A trapped particle with a non-parabolic dispersion

(a) A particle in three dimensions has the energy K + 4r², with ħ = 1 and K = p⁸ + p⁶ − 2p⁴, where p is the size of its momentum. Enclose its lowest level with angular momentum ℓ = 1, written 4E₀.
(b) As in (a), with K = 4p⁸ + p⁶ − 2p⁴.
(c) As in (a), with K = 36p⁸ + p⁶ − 2p⁴.

Bounds are rounded outwards (lower ones down, upper ones up). Gaps and percentages come from the rounded numbers as printed.

(a) In momentum space the trap acts as the kinetic energy and K as the potential. Renaming p as r and dividing by 4 gives H = −∇² + V. Here V = r⁸/4 + r⁶/4 − r⁴/2. Writing ψ = rYf(r), with Y a spherical harmonic, makes f a radial function in 5 dimensions, with ∇²f = f″ + 4f′/r and weight r⁴.

For real W(r), integrating ‖f′ + Wf‖² by parts gives H = A†A + U, with A = d/dr + W and U = V + div W − W², where div W = W′ + 4W/r (it is enough to treat f that vanish near r = 0). As A†A ≥ 0, E₀ ≥ inf U, and a number lies under U if the difference can be written with no negative term.

With W = ar, U = r⁸/4 + r⁶/4 − r⁴/2 − a²r² + 5a, and inf U is largest near a = 1.75. For W = 2r,
  div W = 10 and W² = 4r²
  U = r⁸/4 + r⁶/4 − r⁴/2 − 4r² + 10
  U − 39/8 = r⁸/4 + r⁶/4 − r⁴/2 − 4r² + 41/8 = (r² − 3/2)²(r⁴/4 + r² + 3/2) + (7/16)(r² − 2)² ≥ 0
so E₀ ≥ 39/8 > 4.87.

Upper bound. The mean energy of any trial state is at least E₀. The state f = e^(−ar²/2) has ⟨rⁿ⁺²⟩/⟨rⁿ⟩ = (n + 5)/(2a), and kinetic energy 5a/2. So ⟨H⟩ = 5a/2 + 3465/(64a⁴) + 315/(32a³) − 35/(8a²), which has a minimum near a = 2.48, and a = 5/2 gives E₀ ≤ 25/4 + 693/500 + 63/100 − 7/10 = 3783/500 < 7.57.

A more flexible state does better. Take f = (1 + 7r²/4)φ with φ = e^(−7r²/4), so that f′/φ = −49r³/8. Averaging over the normalized φ², ⟨rⁿ⁺²⟩/⟨rⁿ⟩ = (n + 5)/7, so ⟨r²⟩ = 5/7, ⟨r⁴⟩ = 5/7, ⟨r⁶⟩ = 45/49, ⟨r⁸⟩ = 495/343, ⟨r¹⁰⟩ = 6435/2401 and ⟨r¹²⟩ = 96525/16807. Then
  norm = ⟨49r⁴/16 + 7r²/2 + 1⟩ = 35/16 + 5/2 + 1 = 91/16
  kinetic = ⟨2401r⁶/64⟩ = 2205/64
  potential = ⟨49r¹²/64 + 105r¹⁰/64 − 13r⁸/32 − 3r⁶/2 − r⁴/2⟩ = 96525/21952 + 96525/21952 − 6435/10976 − 135/98 − 5/14 = 725/112
and E₀ ≤ (2205/64 + 725/112)/(91/16) = 18335/2548 < 7.20.

So 4.87 ≤ E₀ ≤ 7.20, a gap of 33% of the height above the bottom of the well (7.15). Numerically (uncertified) E₀ ≈ 7.055. On the same scale the lower bound misses it by 31%, and the upper bounds 7.57 and 7.20 by 7.2% and 2.0%.

(b) Here V = r⁸ + r⁶/4 − r⁴/2.

With W = ar, U = r⁸ + r⁶/4 − r⁴/2 − a²r² + 5a, and inf U is largest near a = 2.27. For W = 2r,
  div W = 10 and W² = 4r²
  U = r⁸ + r⁶/4 − r⁴/2 − 4r² + 10
  U − 20/3 = r⁸ + r⁶/4 − r⁴/2 − 4r² + 10/3 = r²(r² − 1)²(r² + 9/4) + 3(r² − 25/24)² + 5/64 ≥ 0
so E₀ ≥ 20/3 > 6.66.

Upper bound. The state f = e^(−ar²/2) has ⟨rⁿ⁺²⟩/⟨rⁿ⟩ = (n + 5)/(2a), and kinetic energy 5a/2. So ⟨H⟩ = 5a/2 + 3465/(16a⁴) + 315/(32a³) − 35/(8a²), which has a minimum near a = 3.22, and a = 3 gives E₀ ≤ 15/2 + 385/144 + 35/96 − 35/72 = 965/96 < 10.06.

A more flexible state does better. Take f = (1 + 3r²)φ with φ = e^(−9r²/4), so that f′/φ = 3r/2 − 27r³/2. Averaging over the normalized φ², ⟨rⁿ⁺²⟩/⟨rⁿ⟩ = (n + 5)/9, so ⟨r²⟩ = 5/9, ⟨r⁴⟩ = 35/81, ⟨r⁶⟩ = 35/81, ⟨r⁸⟩ = 385/729, ⟨r¹⁰⟩ = 5005/6561 and ⟨r¹²⟩ = 25025/19683. Then
  norm = ⟨9r⁴ + 6r² + 1⟩ = 35/9 + 10/3 + 1 = 74/9
  kinetic = ⟨729r⁶/4 − 81r⁴/2 + 9r²/4⟩ = 315/4 − 35/2 + 5/4 = 125/2
  potential = ⟨9r¹² + 33r¹⁰/4 − 2r⁸ − 11r⁶/4 − r⁴/2⟩ = 25025/2187 + 55055/8748 − 770/729 − 385/324 − 35/162 = 66815/4374
and E₀ ≤ (125/2 + 66815/4374)/(74/9) < 9.46.

So 6.66 ≤ E₀ ≤ 9.46, a gap of 30% of the height above the bottom of the well (9.33). Numerically (uncertified) E₀ ≈ 9.296. On the same scale the lower bound misses it by 28%, and the upper bounds 10.06 and 9.46 by 8.2% and 1.8%.

(c) Here V = 9r⁸ + r⁶/4 − r⁴/2.

With W = ar, U = 9r⁸ + r⁶/4 − r⁴/2 − a²r² + 5a, and inf U is largest near a = 3.53. For W = 4r,
  div W = 20 and W² = 16r²
  U = 9r⁸ + r⁶/4 − r⁴/2 − 16r² + 20
  U − 53/5 = 9r⁸ + r⁶/4 − r⁴/2 − 16r² + 47/5 = (r² − 4/5)²(9r⁴ + 293r²/20 + 59/50) + 16(r² − 367/500)² + 386/15625 ≥ 0
so E₀ ≥ 53/5 = 10.6.

Upper bound. The state f = e^(−ar²/2) has ⟨rⁿ⁺²⟩/⟨rⁿ⟩ = (n + 5)/(2a), and kinetic energy 5a/2. So ⟨H⟩ = 5a/2 + 31185/(16a⁴) + 315/(32a³) − 35/(8a²), which has a minimum near a = 4.99, and a = 5 gives E₀ ≤ 25/2 + 6237/2000 + 63/800 − 7/40 = 62089/4000 < 15.53.

A more flexible state does better. Take f = (1 + 5r²)φ with φ = e^(−15r²/4), so that f′/φ = 5r/2 − 75r³/2. Averaging over the normalized φ², ⟨rⁿ⁺²⟩/⟨rⁿ⟩ = (n + 5)/15, so ⟨r²⟩ = 1/3, ⟨r⁴⟩ = 7/45, ⟨r⁶⟩ = 7/75, ⟨r⁸⟩ = 77/1125, ⟨r¹⁰⟩ = 1001/16875 and ⟨r¹²⟩ = 1001/16875. Then
  norm = ⟨25r⁴ + 10r² + 1⟩ = 35/9 + 10/3 + 1 = 74/9
  kinetic = ⟨5625r⁶/4 − 375r⁴/2 + 25r²/4⟩ = 525/4 − 175/6 + 25/12 = 625/6
  potential = ⟨225r¹² + 385r¹⁰/4 − r⁸ − 19r⁶/4 − r⁴/2⟩ = 1001/75 + 77077/13500 − 77/1125 − 133/300 − 7/90 = 124649/6750
and E₀ ≤ (625/6 + 124649/6750)/(74/9) < 14.92.

So 10.60 ≤ E₀ ≤ 14.92, a gap of 30% of the height above the bottom of the well (14.6). Numerically (uncertified) E₀ ≈ 14.565. On the same scale the lower bound misses it by 27%, and the upper bounds 15.53 and 14.92 by 6.6% and 2.4%.